Casimir bounds for Fe₅ as a sulfide-bridged cubane with a dangling site

Sites 1, 2, 3, 5 are Fe³⁺ (s = 5/2); site 4 is Fe²⁺ (s = 2). H = Σ J Sᵢ·Sⱼ over 7 bonds (model values, cm⁻¹):
J = 250 on 1–2, 1–3, 2–3, 4–5
J = 150 on 1–4, 2–4, 3–4
Bound E₀, the lowest of its 6480 energies, by splitting H into solvable pieces.

Bounds are rounded outwards (lower ones down, upper ones up). Gaps, the slack and its shares come from the printed numbers.

If H is a sum of pieces, E₀ is at least the sum of their lowest eigenvalues. S(A) sums the spins on the sites A, so S(A)² = Σ s(s+1) + 2Σ Sᵢ·Sⱼ. Two such spins of sizes a and b, coupled to c (written a ⊗ b → c), have S(A)·S(B) = [c(c+1) − a(a+1) − b(b+1)]/2. Images are under the 6 symmetries generated by (2 3) and (1 2).

Minimizing each bond, E₀ ≥ −3×250×(5/2)×(5/2 + 1) − 3×150×2×(5/2 + 1) − 250×2×(5/2 + 1) = −11462.5. That would need S₄·S(1,2,3,5) = −4×7 = −28, below its minimum −22.

A star is a site with some of its neighbours. A linear program shares the couplings among stars:
  100 S₄·S(1,2,3,5) ≥ −100×2×(10 + 1) = −2200
  125 S₁·S(2,3) ≥ −125×(5/2)×(5 + 1) = −1875; likewise S₂·S(1,3) and S₃·S(1,2)
  50 S₄·S(1,5) ≥ −50×2×(5 + 1) = −600; likewise S₄·S(2,5) and S₄·S(3,5)
Pairs in several pieces get their full J: 2×125 = 250 on 1–2; 100 + 50 = 150 on 1–4; 100 + 3×50 = 250 on 4–5 (and pairs equivalent by symmetry). So E₀ ≥ −2200 − 3×1875 − 3×600 = −9625. No weights do better: ⟨Sᵢ·Sⱼ⟩ = −7.5 on 1–2, 1–3, 2–3; −5 on 1–4, 2–4, 3–4; −7 on 4–5 obeys all such inequalities at this energy. But it makes S(1,2,3,4)² = 32.25 + 2×(−3×7.5 − 3×5) = −42.75, below its minimum 0.75.

Adding triangles and tetrahedra:
  75 S(1,2,3,4)² ≥ 75×(1/2)×(3/2) = 56.25
  50 S(1,2,3)² ≥ 50×(1/2)×(3/2) = 37.5
  250 S₄·S₅ ≥ −250×2×(5/2 + 1) = −1750
Pairs in several pieces get their full J: 150 + 100 = 250 on 1–2. Subtract the squares' s(s+1) terms, 375×8.75 + 75×6 = 3731.25. So E₀ ≥ 56.25 + 37.5 − 1750 − 3731.25 = −5387.5. Bicliques such as S(1,2)·S(3,4) gain nothing.

S(A)², S(B)² and S(A)·S(B) commute, so mixed pieces are solvable too, bonded or not:
  150 S₄·S(1,2,3,5) + 40 S(1,2,3,5)² is least at 2 ⊗ 3 → 1: 150×(−8) + 40×12 = −720
  −80 S₅·S(1,2,3) + 85 S(1,2,3)² is least at 5/2 ⊗ 1/2 → 3: −80×1.25 + 85×0.75 = −36.25
  100 S₄·S₅ ≥ −100×2×(5/2 + 1) = −700
Pairs in several pieces get their full J: 170 + 80 = 250 on 1–2; 80 − 80 = 0 on 1–5; 150 + 100 = 250 on 4–5. Subtract the squares' s(s+1) terms, 415×8.75 = 3631.25. So E₀ ≥ −720 − 36.25 − 700 − 3631.25 = −5087.5.

Any state's mean energy bounds E₀ from above. A collinear state with 2, 4 down frustrates 1–3, 2–4 and gives −2×1562.5 − 1250 − 2×750 + 750 + 1562.5 = −3562.5. In a coupled state Sᵢ acts as gᵢS(A) (projection theorem), with g = 1 at first. Joining A to B adds the energy K times the product S(A)·S(B), where K = Σ J gᵢgⱼ over the bonds between them:
  S₁ with S₃, 5/2 ⊗ 5/2 → 2: product (6 − 8.75 − 8.75)/2 = −5.75, K = 250, energy −1437.5; g scales by 1/2 and 1/2.
  S(1,3) with S₂, 2 ⊗ 5/2 → 1/2: product (0.75 − 6 − 8.75)/2 = −7, K = 2×250×(1/2) = 250, energy −1750; g scales by (6 − 7)/0.75 = −4/3 and 7/3.
  S(1,2,3) with S₅, 1/2 ⊗ 5/2 → 3: product (12 − 0.75 − 8.75)/2 = 1.25, K = 0, energy 0; g scales by (0.75 + 1.25)/12 = 1/6 and 5/6.
  S(1,2,3,5) with S₄, 3 ⊗ 2 → 1: product (2 − 12 − 6)/2 = −8, K = 2×150×(−1/9) + 150×(7/18) + 250×(5/6) = 700/3, energy −5600/3.
So E₀ ≤ −1437.5 − 1750 − 5600/3 = −30325/6, with S = 1.

method | certified E₀ | relative gap to −5061.3
7 bonds | ≥ −11462.5 | 126%
+ 23 stars | ≥ −9625.0 | 90%
+ 5 triangles and tetrahedra | ≥ −5387.5 | 6.4%
+ 3 bicliques | ≥ −5387.5 | 6.4%
3 pieces as above | ≥ −5087.5 | 0.52%
SDP, ⟨O†O⟩ ≥ 0 for O linear in the spins (4 moments, <0.1 s) | ≥ −5362.7 | 6.0%
SDP, O quadratic (20 moments, <0.1 s) | ≥ −5063.7 | 0.047%
collinear | ≤ −3562.5 | 30%
coupled | ≤ −5054.1 | 0.14%
diagonalization (blocks ≤ 105, <0.1 s) | −5061.4 to −5061.3 | 0

Uncertified ⟨Sᵢ·Sⱼ⟩, averaged over images, in one of the degenerate ground states (coupled state in brackets): −4.25 (−4.25) on 1–2, −0.39 (−0.44) on 1–4, −6.80 (−6.67) on 4–5. The last split's slack, −5061.3 + 5087.5 = 26.2, divides among its pieces by how far their means in that state (from unrounded correlations) exceed their minima:
piece | mean | minimum | share with images
100 S₄·S₅ | −679.8 | −700 | 77%
−80 S₅·S(1,2,3) + 85 S(1,2,3)² | −33.1 | −36.25 | 12%
150 S₄·S(1,2,3,5) + 40 S(1,2,3,5)² | −717.2 | −720 | 11%

Diagonalization finds S = 1 for the ground state. It puts other total spins, led by 2, above −4952.8, so at least 108.5 cm⁻¹ higher.